Stability against breakup of p p p̄ π⁻ π⁻

Five point charges move in continuous three-dimensional space, with H = Σ pᵢ²/2mᵢ + Σᵢ<ⱼ qᵢqⱼ/rᵢⱼ and ħ = 1. Particles 1 to 5 are p, p, p̄, π⁻, π⁻, with charges +1, +1, −1, −1, −1 and masses 8.88, 8.88, 8.88, 1.321, 1.321 in muon masses, so that energies are in muonic hartree. Only Coulomb forces act, and nothing decays. E is the bottom of the spectrum, at zero total momentum, with identical particles symmetric in space. Labels such as 13 name groups of particles. Is there a bound state, and by how much?

All bounds are rounded outwards (lower ones down, upper ones up). Percentages come from the printed numbers and, except the first trial function's, are rounded down.

By the HVZ theorem the continuum starts at the lowest breakup into two fragments. A trial energy proves binding only against lower bounds on those. A fragment with no attraction counts as 0, and a pair with attraction −g/r and ν = 1/mᵢ + 1/mⱼ has −g²/(2ν). Triples are bounded below by a verified local energy (Barta) or by their pairs, and quadruples by a splitting into triples or by H₂'s clamped-nuclei curve. Upper bounds come from Gaussians or from their own breakups. Rounded outwards:
13 (p p̄), 23: g = 1, ν = 1/8.88 + 1/8.88, energy −2.22
14 (p π⁻), 15, 24, 25: g = 1, ν = 1/8.88 + 1/1.321, energy [−0.57497, −0.57496]
123 (p p p̄): [−2.33906, −2.32659], at least 4.8% below its pair 13
124 (p p π⁻), 125: [−0.62927, −0.62737], at least 9.1% below its pair 14
134 (p p̄ π⁻), 135, 234, 235: [−2.22308, −2.22000], not shown to be below its pair 13
145 (p π⁻ π⁻), 245: [−0.60629, −0.60305], at least 4.8% below its pair 14
1234 (p p p̄ π⁻), 1235: [−3.25823, −2.90792]
1245 (p p π⁻ π⁻): [−1.31083, −1.22561]
1345 (p p̄ π⁻ π⁻), 2345: [−2.22303, −2.22000]

The breakups, up to symmetry, are:
fragments | their charges | energy
1234 + 5 | 0, −1 | [−3.25823, −2.90792]
145 + 23 | −1, 0 | [−2.82629, −2.82305]
134 + 25 | −1, 0 | [−2.79805, −2.79496]
123 + 45 | +1, −2 | [−2.33906, −2.32659]
1345 + 2 | −2, +1 | [−2.22303, −2.22000]
1245 + 3 | 0, −1 | [−1.31083, −1.22561]
124 + 35 | +1, −2 | [−0.62927, −0.62737]
345 + 12 | −3, +2 | 0
The lowest is 1234 + 5.

A first trial function is exp(−Σ aᵢⱼrᵢⱼ²), with a₁₃ = a₂₃ = 2.3, a₁₄ = a₁₅ = a₂₄ = a₂₅ = 0.076 and the rest zero. Its kinetic energy is (3/2)Σaν ≈ (3/2)(2 × 2.3 × 0.2252 + 4 × 0.076 × 0.8696) ≈ 1.950. Each ⟨1/r⟩ is √(8/(πΩ)), where Ω is the pair's resistance in a network of conductances aᵢⱼ: Ω₁₂ = 0.8157, Ω₁₃ = Ω₂₃ = 0.4213, Ω₁₄ = Ω₁₅ = Ω₂₄ = Ω₂₅ = 6.783, Ω₃₄ = Ω₃₅ = 6.796, Ω₄₅ = 13.16. The potential energy is 1.767 − 2 × 2.459 − 4 × 0.6127 + 2 × 0.6121 + 0.4399 ≈ −3.938. The total, about −1.988, is 39% short of −3.25823.

Sums of such Gaussians, symmetrized and with every aᵢⱼ locally optimized as a random search adds terms, under a growing cap on their widths, give in ball arithmetic the upper bounds U. Margins are relative, and rounded down.
Gaussians | U | margin below −3.25823 | below −2.90792 (no proof) | seconds
1 | −2.451 | −24.8% | −15.8% | 0.06
4 | −2.815 | −13.7% | −3.20% | 0.2
12 | −2.905 | −10.9% | −0.101% | 0.9
35 | −2.93401 | −9.96% | 0.897% | 2.4
100 | −2.94036 | −9.76% | 1.11% | 7.0
300 | −2.94147 | −9.73% | 1.15% | 37

The best U is 0.034 below the fragments' own upper bound, but two upper bounds prove nothing. Binding stays unproved until 1234 + 5 can be shown to lie above −2.94147. A separate splitting of H into triples gives E ≥ −4.0122, so the binding energy is at most 1.11.

In the last trial state (⟨1/r⟩ is rounded so as to raise the energy, and ⟨r⟩ is uncertified):
pairs | qᵢqⱼ | ⟨1/r⟩ | ⟨r⟩ | ⟨r⟩ of the pair alone
12 | +1 | 1.4438 | 0.914 | –
13, 23 | −1 | 3.0508 | 0.599 | 0.338
14, 15, 24, 25 | −1 | 0.72895 | 2.36 | 1.30
34, 35 | +1 | 0.66307 | 2.41 | –
45 | +1 | 0.36463 | 3.71 | –